Order of two Bloch levels at k = (1, 0, 0) in a body-centred tetragonal lattice with space group I4₁/acd

A particle in the infinite continuum has H = −∇² + V, with

V = 2.5 C₁
C₁ = sin 2x cos y sin z + sin x sin 2y cos z

The coordinates are the phases bᵢ·r of the conventional cell's reciprocal basis, so ∇² = ∂x² + ∂y² + 1.5∂z², with energies in units of ħ²b₁²/2m. Reciprocal vectors G = (h, j, l) have integer entries with h + j + l even, and |G|² = h² + j² + 1.5l².

At Bloch vector k = (1, 0, 0), sector A is even under (x, y, z) → (−y + π/2, x + π/2, −z + 3π/2), and odd under (x + π, −y, z). Sector B is even under (x, y + π, −z), and odd under (−x, y, z + π) and (x + π, −y, z). Bound their lowest levels, E_A and E_B, and Δ = E_B − E_A.

Bounds are rounded outwards (lower ones down, upper ones up). Percentages, and bounds on Δ for this V, come from the printed numbers.

Term by term V ≥ −(2.5×2) = −5, and subdividing the cell proves V ≥ v = −2.73.

Sector A has symmetrized waves of kinetic energy 1, 3.5, 5, …, of which 15 are needed.

function | kinetic energy t | mean square
f₁ = cos x + sin y | 1 | 1
f₂ = sin x cos y cos z + sin x cos y sin z | 3.5 | 1/4
f₃ = cos 2x sin y − cos x cos 2y | 5 | 1/2
f₄ = cos x cos 2z − sin y cos 2z | 7 | 1/2
f₅ = cos x sin 2z + sin y sin 2z | 7 | 1/2
f₆ = cos 3x − sin 3y | 9 | 1
f₇ = sin 2x sin 2y cos z + sin 2x sin 2y sin z | 9.5 | 1/4
f₈ = cos 2x sin y sin 2z − cos x cos 2y sin 2z | 11 | 1/4
f₉ = cos 2x sin y cos 2z + cos x cos 2y cos 2z | 11 | 1/4
f₁₀ = sin 3x cos y sin z − sin x cos 3y cos z | 11.5 | 1/4
f₁₁ = cos 3x cos 2y + cos 2x sin 3y | 13 | 1/2
f₁₂ = cos 3x cos 2z + sin 3y cos 2z | 15 | 1/2
f₁₃ = cos 3x sin 2z − sin 3y sin 2z | 15 | 1/2
f₁₄ = cos 3x cos 2y cos 2z − cos 2x sin 3y cos 2z | 19 | 1/4
f₁₅ = cos 3x cos 2y sin 2z + cos 2x sin 3y sin 2z | 19 | 1/4

C₁f₁ = (1/2) f₂ + (1/2) f₇ + (1/2) f₁₀
Vf₁ = 1.25 f₂ + 1.25 f₇ + 1.25 f₁₀
C₁f₂ = (1/8) f₁ − (1/8) f₃ − (1/8) f₄ + (1/8) f₅ − (1/8) f₆ − (1/8) f₈ − (1/8) f₉ − (1/8) f₁₁ + (1/8) f₁₂ − (1/8) f₁₃ + (1/8) f₁₄ − (1/8) f₁₅
Vf₂ = 0.3125 f₁ − 0.3125 f₃ − 0.3125 f₄ + 0.3125 f₅ − 0.3125 f₆ − 0.3125 f₈ − 0.3125 f₉ − 0.3125 f₁₁ + 0.3125 f₁₂ − 0.3125 f₁₃ + 0.3125 f₁₄ − 0.3125 f₁₅

So f₁ has energy θ = 1, and squared couplings (after normalization) w₂ = 1.25²/4 = 0.390625, w₇ = 1.25²/4 = 0.390625 and w₁₀ = 1.25²/4 = 0.390625. Orthogonal to f₁ and f₂, H ≥ t + v ≥ 5 − 2.73 = 2.27. So E = 0.722 is a lower bound if the Schur complement of H − E on f₁ and f₂ is nonnegative. Each other function lowers that by at most the product of its couplings over t + v − E, which leaves [[a, b], [b, c]], with
a = 0.278 − 0.390625/6.048 − 0.390625/8.048 ≥ 0.1648
c = 0.6945 − (25/512)/1.548 − (25/256)/3.548 − (25/256)/5.548 − (25/512)/7.548 − (25/512)/9.548 − (25/256)/11.548 − (25/512)/15.548 ≥ 0.5946
b = 0.3125
As a > 0 and ac ≥ b², E_A ≥ 0.722. From above, f₁ + u f₂ has energy (1 + 0.625 u + 0.875 u²)/(1 + 0.25 u²), and u = −0.47 gives E_A ≤ 0.853.

Sector B starts at t = 1, 3.5, 5, …, of which ten are needed.

function | t | mean square
g₁ = sin x | 1 | 1/2
g₂ = cos x cos y sin z | 3.5 | 1/8
g₃ = sin 2y cos z | 5.5 | 1/4
g₄ = sin x cos 2z | 7 | 1/4
g₅ = cos 2x sin 2y cos z | 9.5 | 1/8
g₆ = sin 2x sin y sin 2z | 11 | 1/8
g₇ = cos 3x cos y sin z | 11.5 | 1/8
g₈ = sin x cos 4y | 17 | 1/4
g₉ = sin 2x sin 3y sin 2z | 19 | 1/8
g₁₀ = sin x cos 4y cos 2z | 23 | 1/8

C₁g₁ = (1/2) g₂ + (1/2) g₃ − (1/2) g₅ − (1/2) g₇
Vg₁ = 1.25 g₂ + 1.25 g₃ − 1.25 g₅ − 1.25 g₇
C₁g₃ = (1/4) g₁ + (1/4) g₄ + (1/4) g₆ − (1/4) g₈ + (1/4) g₉ − (1/4) g₁₀
Vg₃ = 0.625 g₁ + 0.625 g₄ + 0.625 g₆ − 0.625 g₈ + 0.625 g₉ − 0.625 g₁₀

Here θ = 1, and w₂ = 1.25²/4 = 0.390625, w₃ = 1.25²/2 = 0.78125, w₅ = 1.25²/4 = 0.390625 and w₇ = 1.25²/4 = 0.390625. Keeping g₁ and g₃, with E = 0.132 below 3.5 − 2.73:
a = 0.868 − 0.390625/0.638 − 0.390625/6.638 − 0.390625/8.638 ≥ 0.1516
c = 2.684 − 0.1953125/4.138 − (25/256)/8.138 − 0.1953125/14.138 − (25/256)/16.138 − (25/256)/20.138 ≥ 2.6
b = 0.625
As a > 0 and ac ≥ b², E_B ≥ 0.132. From above, g₁ + u g₃ has energy (1 + 1.25 u + 2.75 u²)/(1 + 0.5 u²), and u = −0.27 gives E_B ≤ 0.833.

So far −0.721 ≤ Δ ≤ 0.111, which leaves the order open. Now let P project on a sector's n functions of least kinetic energy, listed above or not. Ritz's upper bound ignores the rest. Schur's lower bound keeps the couplings to them, but lowers V to −2.73 among them. Aronszajn's lowers W = V + 2.73 ≥ 0 to WP(PWP)⁻¹PW, and also bounds the second level, which Temple's inequality needs.

sector | n | Ritz (upper) | Schur | Aronszajn | Temple | (upper − best lower)/splitting | time
A | 1 | 1.00 | 0.20 | 0.30 | −1.40 | 476% | 5 ms
A | 3 | 0.85 | 0.72 | 0.73 | 0.47 | 82% | 4 ms
A | 7 | 0.800 | 0.744 | 0.747 | 0.617 | 36% | 5 ms
A | 16 | 0.7593 | 0.7581 | 0.7581 | 0.7514 | 0.82% | 5 ms
A | 39 | 0.758281 | 0.758263 | 0.758263 | 0.758061 | 0.012% | 9 ms
A | 88 | 0.75826461 | 0.75826456 | 0.75826456 | 0.75826380 | 3.4×10⁻⁵% | 18 ms
B | 1 | 1.00 | 0.05 | 0.21 | −7.41 | 537% | 4 ms
B | 3 | 0.85 | 0.42 | 0.47 | 0.13 | 258% | 3 ms
B | 7 | 0.654 | 0.599 | 0.601 | 0.473 | 36% | 3 ms
B | 17 | 0.6136 | 0.6107 | 0.6107 | 0.5952 | 2.0% | 4 ms
B | 39 | 0.611112 | 0.611084 | 0.611085 | 0.610795 | 0.018% | 8 ms
B | 90 | 0.61108695 | 0.61108691 | 0.61108691 | 0.61108623 | 2.7×10⁻⁵% | 18 ms

Hence −0.14717770 ≤ Δ ≤ −0.14717761, and B is lower. Among all the levels at this k (uncertified), E_A is shared by bands 3 and 4 and E_B is shared by bands 1 and 2.

First-order perturbation theory gives Δ = 0, missing the splitting. Second order gives 1 − 0.390625/2.5 − 0.390625/8.5 − 0.390625/10.5 ≈ 0.7606 for A, which is provably too high, by about 1.6% of |Δ|. For B it gives 1 − 0.390625/2.5 − 0.78125/4.5 − 0.390625/8.5 − 0.390625/10.5 ≈ 0.5870, which is provably too low, by about 16% of |Δ|.

With λV in place of V, the two unrounded second-order sums predict Δ ≈ −0.1736 λ².

λ | predicted | certified Δ
−1 | −0.174 | [−0.148, −0.147]
0.25 | −0.0109 | [−0.0108, −0.0107]
0.5 | −0.0434 | [−0.0416, −0.0415]
1 | −0.174 | [−0.148, −0.147]
2 | −0.694 | [−0.399, −0.398]
4 | −2.78 | [−0.661, −0.660]